A one-dimensional cluster ABC with contact forces

The real line holds one particle A of mass 3, one particle B of mass 9 and one particle C of mass 1. H = Σpᵢ²/2mᵢ + Σgᵢⱼδ(xᵢ − xⱼ) over three pairs (ħ = 1), where g(AB) = −1, g(AC) = −1 and g(BC) = −4. Is ABC stable, and where is the bottom E of its spectrum?

Decimal bounds, including those on the margin of stability, are rounded outwards (lower ones down, upper ones up). Percentages come from the printed bounds.

A pair of reduced mass μ has the cusp exp(−κ|x|), with κ = −μg: κ(AB) = 1 × 9/4 = 9/4, κ(AC) = 1 × 3/4 = 3/4 and κ(BC) = 4 × 9/10 = 18/5. So AB is bound at −½ × 9/4 × 1 = −9/8, AC is bound at −½ × 3/4 × 1 = −3/8 and BC is bound at −½ × 18/5 × 4 = −36/5.

Hall–Post: the internal kinetic energy is the sum of the pairs' relative ones with weights (mᵢ + mⱼ)/13, and each weight divides that pair's energy. That gives E ≥ −(9/8)/(12/13) − (3/8)/(4/13) − (36/5)/(10/13) = −4719/400 = −11.7975.

Barta: E is at least the least Hψ/ψ of any positive ψ. The product ψ of the three cusps cancels every δ, and decays in each gap at the rate a = Σκ of the pairs spanning it. With vᵢ = −∂ᵢ ln ψ/mᵢ, the three orderings up to reflection have
ordering | a | v | Hψ/ψ = −Σ½mv² | probability
ABC | 3, 87/20 | −1, −3/20, 87/20 | −3/2 − 81/800 − 7569/800 = −177/16 | 39/88
ACB | 3, 117/20 | −1, −57/20, 13/20 | −3/2 − 3249/800 − 1521/800 = −597/80 | 29/88
BAC | 117/20, 87/20 | −13/20, 1/2, 87/20 | −1521/800 − 3/8 − 7569/800 = −939/80 | 5/22
The least value, in BAC, proves E ≥ −939/80 = −11.7375. The probabilities go as 1/Πa, and averaging gives E ≤ −4413/440 ≤ −10.0295.

The v need not be a gradient. Squaring ∂ᵢ + mᵢvᵢ proves E ≥ −max Σ½mv² whenever the separation speeds of two neighbours, before and after their exchange, add up to at least −2g: 2 for AB, 2 for AC and 8 for BC. The optimum rounds to this, with v reversed and negated in mirror images.
ordering | v | Σ½mv²
ABC | −1.05, −0.1, 4.11 | 10.1448
ACB | −1.39, −3, 0.79 | 10.2066
BAC | −0.6, 0.45, 4.06 | 10.16555
In ABC, for instance, AB has 0.95 + 1.05 = 2 with BAC and BC has 4.21 + 3.79 = 8 with ACB. Hence E ≥ −10.2066.

For an upper bound, let the rate in a gap depend freely on the two groups that it separates: a = 3.4 for A–BC, 6.2 for B–AC and 4.2 for C–AB.
ordering | probability | v | Σ½mv² | contacts Σga
ABC | 0.4493 | −17/15, −4/45, 4.2 | 10.78 | −3.4 − 16.8 = −20.2
ACB | 0.3043 | −17/15, −2.8, 31/45 | 7.982 | −3.4 − 24.8 = −28.2
BAC | 0.2464 | −31/45, 2/3, 4.2 | 11.62 | −6.2 − 4.2 = −10.4
The unrounded entries give E ≤ −10.0832, and sums of 3, 8 and 24 such functions give −10.0975, −10.1045 and −10.1073 (0.47 s).

Against E ≤ −10.1073, relative gaps are 17% for Hall–Post, 16% for Barta and 0.59% for the unrounded v, whose bound is −10.1668 (5 ms). Uncertified, the optimum's multipliers (and the trial state) give probability 0.462 (0.455) to ABC, 0.266 (0.293) to ACB and 0.272 (0.252) to BAC, while ⟨δ⟩ is 2.93 (3.01) for AB, 2.20 (2.08) for AC and 3.80 (3.78) for BC.

Thresholds are −36/5 for A + BC, −9/8 for C + AB and −3/8 for B + AC. So ABC is stable, by at least 2.9073 and at most 2.9668, against A + BC.